Rydberg blockade on a king's graph with vacancies (16 atoms), at detuning Δ = 3

16 atoms sit on a square grid of spacing 1 (dots are empty):
  .  .  1  2  3
  4  5  6  7  8
  9  . 10 11  .
 12 13 14 15 16
A radius of 1.6 blockades 35 pairs. No such pair may be doubly excited. In units of half the Rabi frequency, H = −Σ σˣᵢ − Δk on the allowed configurations, where k counts excited atoms and Δ = 3. Bound the lowest energy E₀.

Bounds, including those on Hψ/ψ, ⟨k⟩ and the cliques' levels, are rounded outwards (lower ones down, upper ones up). Widths come from the printed bounds.

Keeping the blockade only inside the cliques {1,5,6}, {2,3,7,8}, {4}, {9,12,13}, {10,11,14,15}, {16} enlarges the space, which can only lower the energy. Each clique is then a superatom whose drive grows as √size, with lowest level −(3 + √(9 + 4×4))/2 = −4, −(3 + √(9 + 4×3))/2 > −3.792 and −(3 + √(9 + 4×1))/2 > −3.303, so E₀ ≥ −2×4 − 2×3.792 − 2×3.303 = −22.19.

Off-diagonal elements are ≤ 0, so E₀ ≥ min Hψ/ψ for any ψ > 0 (Barta). The N(k) configurations with k excitations leave at most F(k) atoms free to be excited. Take ψ = 1.26ᵏ. Then Hψ/ψ (last column) is lowest for an excited set that leaves the most free:
k | N | such a set | its free atoms | F | −k/1.26 − 3k − 1.26F ≥
0 | 1 | {} | {1…16} | 16 | −20.16
1 | 16 | {4} | {1,2,3,6,7,8,10…16} | 13 | −20.18
2 | 85 | {4,12} | {1,2,3,6,7,8,10,11,14,15,16} | 11 | −21.45
3 | 187 | {4,12,16} | {1,2,3,6,7,8,10,14} | 8 | −21.47
4 | 169 | {4,12,14,16} | {1,2,3,6,7,8} | 6 | −22.74
5 | 56 | {1,3,4,12,16} | {10,14} | 2 | −21.49
6 | 6 | {1,3,4,10,12,16} | {} | 0 | −22.77
So this ψ gives E₀ ≥ −22.77. From above, ψ = 4.2ᵏ weights the rows by N×17.64ᵏ, mostly k = 4 (5.6%), k = 5 (32.6%) and k = 6 (61.5%). The unrounded weights give ⟨k⟩ ≥ 5.5522, so E₀ ≤ −(3 + 2/4.2)⟨k⟩ ≤ −19.30.

Now let ψ be any function of k. Barta gives E₀ ≥ −22.11 if every ratio r(k) = ψ(k+1)/ψ(k) has F(k)r(k) ≤ 22.11 − 3k − k/r(k−1). Rounding each down:
  r(0) = 22.11/16 → 1.3818
  r(1) = (22.11 − 3 − 1/1.3818)/13 → 1.4143
  r(2) = (22.11 − 6 − 2/1.4143)/11 → 1.3359
  r(3) = (22.11 − 9 − 3/1.3359)/8 → 1.358
  r(4) = (22.11 − 12 − 4/1.358)/6 → 1.194
  r(5) = (22.11 − 15 − 5/1.194)/2 → 1.4611
and finally 22.11 − 18 − 6/1.4611 ≈ 0.0035 ≥ 0. This is a tridiagonal eigenproblem with squared off-diagonals (k+1)F(k) = 16, 26, 33, 32, 30, 12. Rayleigh's upper bound replaces F(k) by its mean (k+1)N(k+1)/N(k), giving 16, 2²×85/16 ≈ 21.3, 3²×187/85 ≈ 19.8, 4²×169/187 ≈ 14.5, 5²×56/169 ≈ 8.28, 6²×6/56 ≈ 3.86.

Barta's and Rayleigh's bounds, each optimized separately, with parameters counted after symmetry and widths relative to the 2.4709 that driving provably gains below −18:
  ψ(k), from the two tridiagonal eigenvalues (6 parameters): [−22.1088, −19.3394], 112%
  a factor per excited atom (16 parameters): [−20.9206, −20.4482], 19%
  × a function of k (21 parameters): [−20.7173, −20.4487], 11%
  × a factor per free atom (33 parameters, 0.4 s): [−20.5088, −20.4691], 1.6%
  × pair factors at distance 2 in the blockade graph (70 parameters, 1 s): [−20.4957, −20.4694], 1.1%
  eigenvector (all 520 configurations): [−20.4710, −20.4709]

Eigenvectors also give E₀ ≥ −19.1469 at Δ = 2.75 and −21.8156 at 3.25. By concavity in Δ, the ground state's ⟨k⟩ lies between 4(20.4709 − 19.1469) = 5.296 and 4(21.8156 − 20.4709) = 5.3788. So a measurement finds one of the 6 maximum independent sets with probability ≥ ⟨k⟩ − 5 ≥ 0.296 (numerically 0.50).